Temple's bound by hand for the lowest Pᵉ level of charges −2, −3, +7 with masses 5, 1, ∞

Particles 1, 2 and 3 have charges −2, −3, +7 and masses 5, 1, ∞, and move in continuous space. With ħ = 1,
H = p₁²/10 + p₂²/2 − 14/r₁ − 21/r₂ + 6/r₁₂,
where r₁ and r₂ are measured from particle 3.
The Pᵉ sector has L = 1 and even parity. It has no s orbitals, so its continuum starts at E∞ = −122.5, the 2p energy of the pair (1, 3). Enclose its lowest level E₁ with a single exponential, relative to the binding energy B = E∞ − E₁.

Bounds are rounded outwards (lower ones down, upper ones up). Gaps and the final percentages come from the printed numbers.

The next level. Removing the positive term 6/r₁₂ lowers the first levels to −177.625 (2p2p), −147 (2p3p) and −136.281… (2p4p). On 2p2p and 2p3p, r₁₂ has the matrix D ≈ [0.2503, −0.08141; −0.08141, 0.6008], and by Cauchy–Schwarz 1/r₁₂ is at least the operator that is D⁻¹ on them and 0 elsewhere (Bazley's projection). Adding 6D⁻¹ to their energies gives [−152.549, 3.398; 3.398, −136.553], with eigenvalues −153.24 and −135.86. 2p4p and the higher states stay put, so, rounding down, E₂ ≥ −136.3. With no level in between, (H − E₁)(H + 136.3) ≥ 0, which is Temple's E₁ ≥ ⟨H⟩ − σ²/(−136.3 − ⟨H⟩) for a state with ⟨H⟩ < −136.3 and variance σ².

An uncorrelated function. Take φ = A exp(−35r₁ − 7.5r₂), with wⱼ = xⱼ + iyⱼ, A = w₁z₂ − z₁w₂ and θᵢ the angle at particle i:
Hφ/φ = −150.625 − 6/r₂ + 6/r₁₂.
Here ⟨1/r₂⟩ = 3.75 and ⟨1/r₁₂⟩ ≈ 3.60227, so ⟨H⟩ ≈ −150.6250 − 22.5000 + 21.6136 = −151.5114, which rounds up to −151.511. Also ⟨1/r₁₂²⟩ ≈ 16.8722, ⟨1/r₂²⟩ = 18.75 and ⟨1/(r₂r₁₂)⟩ ≈ 17.2680. The covariances of 1/r₂ and 1/r₁₂ are
[4.6875, 3.7595; 3.7595, 3.8959].
Weighted by the coefficients in Hφ/φ, the diagonal gives 168.75 + 140.25 and the cross terms −270.68, so σ² ≈ 38.32. Subtracting 38.32/15.211 gives −154.031 ≤ E₁ ≤ −151.511.

A correlated function. Take φ = A exp(−35r₁ − 9r₂ + 1.05r₁₂):
Hφ/φ = −163.6615 − 3/r₂ + 3.48/r₁₂ + 7.35 cos θ₁ + 9.45 cos θ₂.
Here ⟨1/r₂⟩ ≈ 3.99804, ⟨1/r₁₂⟩ ≈ 3.77749, ⟨cos θ₁⟩ ≈ 0.245857 and ⟨cos θ₂⟩ ≈ 0.956109, so ⟨H⟩ ≈ −163.66150 − 11.99412 + 13.14567 + 1.80705 + 9.03523 = −151.66767, which rounds up to −151.6676. The covariances of 1/r₂, 1/r₁₂, cos θ₁ and cos θ₂ are
[5.4091, 4.1284, 0.23591, −0.11573; 4.1284, 4.1834, −0.024561, −0.095515; 0.23591, −0.024561, 0.18875, −0.0054580; −0.11573, −0.095515, −0.0054580, 0.0063712].
Weighted by the coefficients in Hφ/φ, the diagonal gives 48.68 + 50.66 + 10.20 + 0.57 and the cross terms −98.34, so σ² ≈ 11.77. Subtracting 11.77/15.3676 gives −152.434 ≤ E₁ ≤ −151.6676.

For scale, a separate calculation with 126 Hylleraas terms gives −151.72075 ≤ E₁ ≤ −151.72046, whose upper end gives B ≈ 29.2. These are several choices of exp(−αr₁ − βr₂ + γr₁₂), some tuned on a coarse grid:
choice | α, β, γ | E₁ ≤ | σ² | E₁ ≥ | gap/B
hydrogenic | 35, 10.5, 0 | −148.329 | 243.8 | −168.6 | 0.69
tuned for ⟨H⟩ at γ = 0 | 34.5, 8, 0 | −151.5608 | 41.15 | −154.258 | 0.092
tuned for Temple at γ = 0 | 35, 7.5, 0 | −151.511 | 38.32 | −154.031 | 0.086
tuned for ⟨H⟩ | 35, 9, 1.1 | −151.668 | 11.9 | −152.443 | 0.027
tuned for Temple | 35, 9, 1.05 | −151.6676 | 11.77 | −152.434 | 0.026
exact cusps | 35, 10.5, 2.5 | −151.287 | 55.7 | −155.01 | 0.13

One more term, ψ = (1 + t f) A exp(−35r₁ − 9r₂ + 1.05r₁₂), with t chosen for the lower bound:
f | t | E₁ ≤ | σ² | E₁ ≥ | gap/B
r₁₂² | −0.34 | −151.623 | 11.34 | −152.364 | 0.025
r₁r₂ cos θ₃ | 1.2 | −151.686 | 9.202 | −152.285 | 0.021
(r₁ − r₂)² | 0.23 | −151.676 | 11.316 | −152.412 | 0.025
The table leaves out f = r₁₂, r₁r₂, r₁, r₂, r₂² and (r₁₂ − r₂), each of which removes under 3% of the lower bound's error. For f = r₁r₂ cos θ₃, in Lehmann's form, E₁ ≥ −136.3 + ‖(H + 136.3)ψ‖²/⟨ψ|H + 136.3|ψ⟩ ≈ −136.3 − (247.94 − 3.5581t + 1.3082t²)/(15.368 + 0.0099006t − 0.012669t²), which at t = 1.2 is at least −152.285.

Measured from −151.72046, that function's upper bound is 0.12% of B higher and its lower bound 1.9% lower, against 89% without repulsion. Bazley's small matrix itself gives E₁ ≥ −153.3, which is 5.4% lower.